Contact forces on a line: energy bounds for AAAABC with masses 3 : 2 : 6

Particles on a continuous line, at zero total momentum, have H = Σpᵢ²/2mᵢ − Σgᵢⱼ δ(xᵢ − xⱼ), with ħ = 1, masses m_A = 3, m_B = 2 and m_C = 6, and couplings g_AA = −1, g_AB = 3, g_AC = 2 and g_BC = 2. Like particles are bosons. Bound the bottom E of the spectrum of AAAABC, and test its stability.

Bounds given as decimals are rounded outwards (lower ones down, upper ones up), and decimal values of ε down. Percentages come from the printed numbers.

Pairs. If the kinetic energy is shared out as Σaᵢⱼpᵢⱼ², with pᵢⱼ conjugate to xᵢ − xⱼ, each attractive pair contributes at least −g²/4a. With μ the reduced mass, the naive a = 1/(10μ) drops the pairs' overall motion, and Hall and Post's a = (mᵢ + mⱼ)/(2μΣm) does not. Their optimized version also mixes spectators' momenta into each pᵢⱼ (particles are numbered alphabetically). Percentages are gaps to the best upper bound, relative to its size.
The attractive pairs AB, AC and BC get a = (1/12, 1/20, 1/15) and E ≥ 4 × (−27) + 4 × (−20) − 15 = −203 (352%), or a = (5/48, 9/80, 2/15) and E ≥ 4 × (−108/5) + 4 × (−80/9) − 15/2 = −11651/90 (188%). With p₁₅ = (p₁ − p₅)/2 − (3/22)(p₂ + p₃ + p₄) − (4/55)p₆, p₁₆ = (p₁ − p₆)/2 − (6/23)(p₂ + p₃ + p₄) − (17/92)p₅ and p₅₆ = (p₅ − p₆)/2 − (9/76)(p₁ + p₂ + p₃ + p₄), the shares can be a = (0.21834, 0.13498, 0.12023), rounded down, and E ≥ −79.18 (76%).

Orderings. Cut space into the orderings of the particles, and split each contact's g into shares y and y′ for the two orderings that meet there. In one ordering, give the particles numbers u that step up by y from left to right. Completing the squares |∂ᵢΨ + 2mᵢuᵢΨ|², with Σmu shifted to 0, absorbs those shares and leaves the energy ε = −2[Σmu² − (Σmu)²/Σm], so E ≥ min ε. One choice is y = g/2. Another is Barta's, 2mᵢuᵢ = −∂ᵢ ln ψ for ψ = exp(−Σκᵢⱼ|xᵢ − xⱼ|) with κ = μg, and then ε is ψ's local energy. Mirror images are counted together.
Here κ = −3/2 (AA), 18/5 (AB), 4 (AC) and 3 (BC).
ordering | ε for y = g/2 | 2mu from ψ | its ε
AAAABC | −321/10 | −31/10, −61/10, −91/10, −121/10, 57/5, 19 | −5429/50
AAAACB | −129/10 | −31/10, −61/10, −91/10, −121/10, 13, 87/5 | −6789/50
AAABAC | −3939/40 | −31/10, −61/10, −91/10, 21/5, −49/10, 19 | −601/10
AAABCA | −561/10 | −31/10, −61/10, −91/10, 21/5, 11, 31/10 | −377/10
AAACAB | −1491/40 | −31/10, −61/10, −91/10, 5, −41/10, 87/5 | −5109/50
AAACBA | −93/2 | −31/10, −61/10, −91/10, 5, 51/5, 31/10 | −513/10
AABAAC | −363/5 | −31/10, −61/10, −3, −19/10, −49/10, 19 | −2237/50
AABACA | −1047/8 | −31/10, −61/10, −3, −19/10, 11, 31/10 | −1117/50
AABCAA | −609/10 | −31/10, −61/10, −3, 3, 61/10, 31/10 | −18.61
AACAAB | −147/5 | −31/10, −61/10, −3, −11/10, −41/10, 87/5 | −87.25
AACABA | −4419/40 | −31/10, −61/10, −3, −11/10, 51/5, 31/10 | −1091/30
ABAAAC | −1731/40 | −31/10, −51/5, 11/10, −19/10, −49/10, 19 | −125/2
ABAACA | −387/5 | −31/10, −51/5, 11/10, −19/10, 11, 31/10 | −401/10
ACAAAB | −819/40 | −31/10, −11, 19/10, −11/10, −41/10, 87/5 | −4549/50
BAAAAC | −21/2 | −87/5, 41/10, 11/10, −19/10, −49/10, 19 | −5669/50
Halving is limited by AABACA, where u = (0, −1/2, 1, 5/2, 7/2, 9/2) and E ≥ −2[623/4 − (85/2)²/20] = −1047/8 (191%). Barta's choice is limited by AAAACB, and gives E ≥ −6789/50 (202%).

Best shares. Maximizing min ε, with y + y′ ≥ g at each contact, is a convex problem, whose solution is rounded here. The last column compares its multipliers with the orderings' probabilities in the best one-term trial state, each rounded so that they add up to 1.
ordering | y | ε | probability
AAAABC | −0.5, −0.5, −0.5, 2.81, 0.03 | −49.14 | 0.039 / 0.019
AAAACB | −0.45, −0.5, −0.5, 2.03, 1.97 | −49.30 | 0.058 / 0.025
AAABAC | −0.5, −0.5, 1.53, 0.19, 1.31 | −49.31 | 0.042 / 0.030
AAABCA | −0.5, −0.5, 1.93, 0.55, 0.69 | −49.25 | 0.081 / 0.088
AAACAB | −0.5, −0.5, 1.36, −0.03, 2.91 | −49.07 | 0.080 / 0.046
AAACBA | −0.5, −0.5, 1.67, 1.45, 0.09 | −49.38 | 0.094 / 0.106
AABAAC | −0.5, 0.45, 1.47, −0.5, 1.5 | −49.21 | 0.041 / 0.038
AABACA | −0.5, 0.67, 1.07, 0.8, 0.5 | −49.23 | 0.082 / 0.111
AABCAA | −0.5, 1.02, 1, 1.2, −0.5 | −49.14 | 0.103 / 0.145
AACAAB | −0.5, 0.79, 0.64, −0.5, 3.25 | −49.34 | 0.080 / 0.059
AACABA | −0.5, 0.98, 0.33, 1.98, −0.25 | −49.12 | 0.098 / 0.135
ABAAAC | −0.5, 2.55, −0.5, −0.5, 1.63 | −49.16 | 0.037 / 0.035
ABAACA | −0.43, 2.33, −0.5, 1.02, 0.37 | −49.19 | 0.076 / 0.103
ACAAAB | 0.27, 1.21, −0.5, −0.5, 3.43 | −48.98 | 0.060 / 0.045
BAAAAC | 3.5, −0.5, −0.5, −0.5, 1.73 | −49.27 | 0.029 / 0.015
So E ≥ −49.38, and with six decimals in y, E ≥ −49.20 (9.4%, 0.2 s).

Upper bounds. The state exp(−Σ c × gap between neighbours) is continuous if each rate c depends only on the two groups that the gap separates, and an ordering then has weight Π1/c, as does its mirror image.
Barta's ψ has c = 31/10 (A|AAABC), 87/5 (B|AAAAC), 19 (C|AAAAB), 46/5 (AA|AABC), 133/10 (AB|AAAC), 141/10 (AC|AAAB), 152/5 (BC|AAAA), 183/10 (AAA|ABC) and 61/5 (AAB|AAC), and the weighted mean of its unrounded ε gives E ≤ −38.63. Rates (6.1, 14, 18, 13, 14, 17, 26, 19, 15) give −44.08, and a sum of six such terms gives −44.96 (10 s).

Result. The same method bounds the fragments, whose energies are the break-up thresholds. For the whole cluster, −49.20 ≤ E ≤ −44.96. The thresholds obey E(AAABC) ≥ −40.13, E(AABC) + E(AA) ≥ −29.25, E(AAAB) + E(AC) ≥ −19.19 and E(AAAAB) ≥ −18.99, and the rest are no lower than the last, so AAAABC is stable by at least 4.8.